The head of the 2 ← 0 band of ²⁷Al³¹P⁻

For the ²Σ⁺ state of ²⁷Al³¹P⁻, with electron spin ignored, let ρ = r/(2.136 Å) > 0 be the scaled bond length and z = 1 − 1/ρ. At rotational quantum number J, in cm⁻¹,

H_J = 0.2562(−d²/dρ² + J(J + 1)/ρ²) + V, V = 283100z² − 307000z³ − 379000z⁴ − 162000z⁵ + 10000000z⁶.

The constant B = 0.2562 belongs to the reduced mass 14.42 u. V was fitted to B3LYP/def2-TZVPPD energies from 1.90 to 2.50 Å (rms error 2 cm⁻¹ about its unrounded minimum) and made to keep a single well outside that range; the rounded numbers define H_J.

Its eigenvalues are E(v, J), v = 0, 1, …. The R branch has lines R(J) = E(2, J + 1) − E(0, J). Find a J at which they stop rising and turn back, and prove it. All claims are about this model, not about experiment.

Bounds, including derived ones, are rounded outwards (lower ones down, upper ones up). Widths come from the rounded bounds, not all of which are printed.

An uncertified grid solution has rotational constants B₀ = 0.255435 and B₂ = 0.252352. With m = J + 1 the lines are then near 1061.45 + 0.507787m − 0.003083m², highest at J ≈ 81.4. The centrifugal term −4Dm³, with D = 0.2562²/283100 = 2.32×10⁻⁷, moves this to 78.499, and the grid's own lines peak at J = 78. A proof needs opposite signs for

R(78) − R(77) = E(2, 79) − E(2, 78) − E(0, 78) + E(0, 77),
R(79) − R(78) = E(2, 80) − E(2, 79) − E(0, 79) + E(0, 78).

Upper bounds alone decide neither. Sharp lower bounds up to v = 2 need a rough one on v = 3. Sturm's theorem gives V ≥ 218000z² on z < 1. This Kratzer potential has the exact levels 218000·(1 − g/n²), with g = 218000/0.2562 = 850897.736 and n = v + ½ + √(g + (J + ½)²). Hence E(3, 77) ≥ 3155.7 (n = 929.191086), E(3, 78) ≥ 3194.6 (n = 929.275343), E(3, 79) ≥ 3234.1 (n = 929.360673) and E(3, 80) ≥ 3274 (n = 929.447075).

At J = 79, the 3 functions ρ^(1034.4 + k) exp(−1023ρ), k = 0, 1, 2, have Ritz values θ = 1873.697, 2397.393, 2915.930, rounded up. The residuals (H − θᵢ)φᵢ of the Ritz vectors have the Gram matrix

G ≈ [67.041, −21.544, 8.8511; −21.544, 264.02, −69.932; 8.8511, −69.932, 640.07].

The distances to 3234.1 are d = 1360.4, 836.71, 318.17. Lehmann's lower bounds are the eigenvalues of the matrix form of Temple's formula,

θᵢδᵢⱼ − Gᵢⱼ/√(dᵢdⱼ) ≈ [1873.648, 0.020, −0.013; 0.020, 2397.077, 0.136; −0.013, 0.136, 2913.917],

namely E(0, 79) ≥ 1873.647, E(1, 79) ≥ 2397.076 and E(2, 79) ≥ 2913.917.

The table's first two rows take their upper bounds from ρ^1034.4 to ρ^1036.4, times exp(−1023ρ), and each later row adds one power at either end. Widths of enclosures are relative to 2B = 0.5124, the spacing of lines near the band's origin. Bounds that are not printed are kept to 7 decimals. Lehmann's times leave out optimizing the Kratzer potential and the exponents.

lower bounds | width of E(0, 79) | width of E(2, 79) | R(78) − R(77) | R(79) − R(78) | time
Kratzer | 6410% | 28200% | [−178, 178] | [−178, 178] | 300 ms
Lehmann, 3 functions | 9.8% | 393% | [−2.1, 2.1] | [−2.1, 2.1] | 20 ms
Lehmann, 5 functions | 0.0043% | 382% | [−2.0, 2.0] | [−2.0, 2.0] | 30 ms
Lehmann, 7 functions | 5.9×10⁻⁵% | 0.41% | [−0.0006, 0.0037] | [−0.0073, −0.0031] | 30 ms
Lehmann, 9 functions | 2.0×10⁻⁵% | 0.018% | [0.00148, 0.00166] | [−0.00534, −0.00513] | 40 ms
Lehmann, 11 functions | 2.0×10⁻⁵% | 0.00020% | [0.0015717, 0.0015739] | [−0.0052293, −0.0052271] | 50 ms

Both signs are first decided with 9 functions. The last row gives

J | E(0, J) | E(2, J + 1) | R(J)
77 | [1794.3491210, 1794.3491211] | [2876.1114172, 2876.1114182] | [1081.7622961, 1081.7622972]
78 | [1833.7551765, 1833.7551766] | [2915.5190455, 2915.5190465] | [1081.7638689, 1081.7638700]
79 | [1873.6548758, 1873.6548759] | [2955.4135166, 2955.4135176] | [1081.7586407, 1081.7586418]

So the R branch of ²⁷Al³¹P⁻ turns back at J = 78, about 20.3 cm⁻¹ above the band's origin. The rigid estimate 81.4 is 3 lines too late, and the corrected one, 78.499, names the right line.

Gaps and ratios use the printed bounds unless stated. Intermediate decimals and uncertified values are each rounded from full precision, but the formula for the lines and both estimates of J use the printed constants.